Spectral gap of a quantum graph with eleven vertices and 15 wires

The wires are AB, AC, AI, BD, CH, DE, DF, EI, FG, HK of length 1; BC, CF, EJ, GH, GI of length 3. The Hamiltonian is −d²/dx², with ψ continuous and outgoing slopes that add up to zero at each vertex, so λ₁ = 0. Bound the gap λ₂. Does deleting a wire raise it or lower it?

Bounds are rounded outwards (lower ones down, upper ones up). Percentages and ratios come from the printed bounds.

Cutting EJ or HK disconnects the graph, so rearrangement compares it only with an interval of the same length 25 (Nicaise): λ₂ ≥ π²/625 ≥ 0.0157.

From above, take ψ linear on each wire, with A = −1, B = 0, C = −2, D = 1, E = 4, F = −1, G = −2, H = −4, I = 1, J = 12, K = −4.

wire | ℓ | ∫ψ′² | ∫ψ | ∫ψ²
AB | 1 | 1 | −1/2 | 1/3
AC | 1 | 1 | −3/2 | 7/3
AI | 1 | 4 | 0 | 1/3
BC | 3 | 4/3 | −3 | 4
BD | 1 | 1 | 1/2 | 1/3
CF | 3 | 1/3 | −9/2 | 7
CH | 1 | 4 | −3 | 28/3
DE | 1 | 9 | 5/2 | 7
DF | 1 | 4 | 0 | 1/3
EI | 1 | 9 | 5/2 | 7
EJ | 3 | 64/3 | 24 | 208
FG | 1 | 1 | −3/2 | 7/3
GH | 3 | 4/3 | −9 | 28
GI | 3 | 3 | −3/2 | 3
HK | 1 | 0 | −4 | 16
all | 25 | 184/3 | 1 | 886/3

With its mean removed, λ₂ ≤ (184/3)/(886/3 − 1²/25) = 4600/22147 ≤ 0.2078.

On all such functions, ∫ψ′² − 0.18∫ψ² has the diagonal (2.82, 2.033, 2.187, 2.82, 2.033, 2.033, 1.247, 2.033, 2.033, 0.1533, 0.94) and the off-diagonals −1.03 for ℓ = 1 and −0.4233 for ℓ = 3. Of its pivots 2.82, 1.66, 1.42, 2.01, 1.50, 0.973, 0.157, −6.17, 4.89, 0.089, 0.214, one is negative, so these functions' gap exceeds 0.18. The rest of a general ψ vanishes at the vertices, adds its energy without a cross term, and costs at least π²/9. By Cauchy–Schwarz, 1/λ₂ ≤ 1/0.18 + 9/π², so λ₂ ≥ 0.1546. Dividing the wires into equal elements, the same two arguments give:

length | nodes | lower | upper | width/upper | time
1 | 21 | 0.1772 | 0.1805 | 1.8% | 1 ms
1/2 | 46 | 0.17766 | 0.17847 | 0.45% | 3 ms
1/4 | 96 | 0.17776 | 0.17797 | 0.12% | 5 ms
1/8 | 196 | 0.177795 | 0.177846 | 0.029% | 30 ms

On a wire of length ℓ, a solution of energy k² is fixed by its end values, which allows an exact count. The number of levels below k² is Σ⌊kℓ/π⌋ plus the number of negative Gaussian pivots of the vertex matrix with diagonal Σ cot kℓ and off-diagonals −1/sin kℓ.

Here every kℓ is below π, so only the pivots count.

k | pivots, A to K | count
0.42166 | 6.69, 3.88, 3.23, 4.69, 3.50, 2.09, −0.0011, 7540, 9.28, 0.124, 0.00039 | 1
0.42167 | 6.69, 3.88, 3.23, 4.69, 3.50, 2.09, −0.0014, 5903, 9.28, 0.124, −6.2×10⁻⁵ | 2

The count alone gives 0.1777971 ≤ λ₂ ≤ 0.1778056, and its lower bound is 11 times the first one.

Deleting a wire removes both a connection and some length. The same count is repeated for each wire that lies on a loop.

deleted | trial ψ at its vertices | new λ₂ ≥ | new λ₂ ≤ | change of midpoint
DE | 1, 4 | 0.11796 | 0.11797 | −34%
EI | 4, 1 | 0.12659 | 0.12660 | −29%
GI | −2, 1 | 0.16597 | 0.16598 | −6.7%
AI | −1, 1 | 0.14550 | 0.14551 | −18%
BC | 0, −2 | 0.17626 | 0.17627 | −0.86%
CH | −2, −4 | 0.11208 | 0.11209 | −37%
DF | 1, −1 | 0.14108 | 0.14109 | −21%
GH | −2, −4 | 0.18405 | 0.18406 | +3.5%
AB | −1, 0 | 0.17764 | 0.17765 | −0.09%
AC | −1, −2 | 0.14994 | 0.14995 | −16%
BD | 0, 1 | 0.16093 | 0.16094 | −9.5%
CF | −2, −1 | 0.18040 | 0.18041 | +1.5%
FG | −1, −2 | 0.16546 | 0.16547 | −6.9%

Among these, the largest rise is 3.5%, for GH, and the largest fall is 37%, for CH.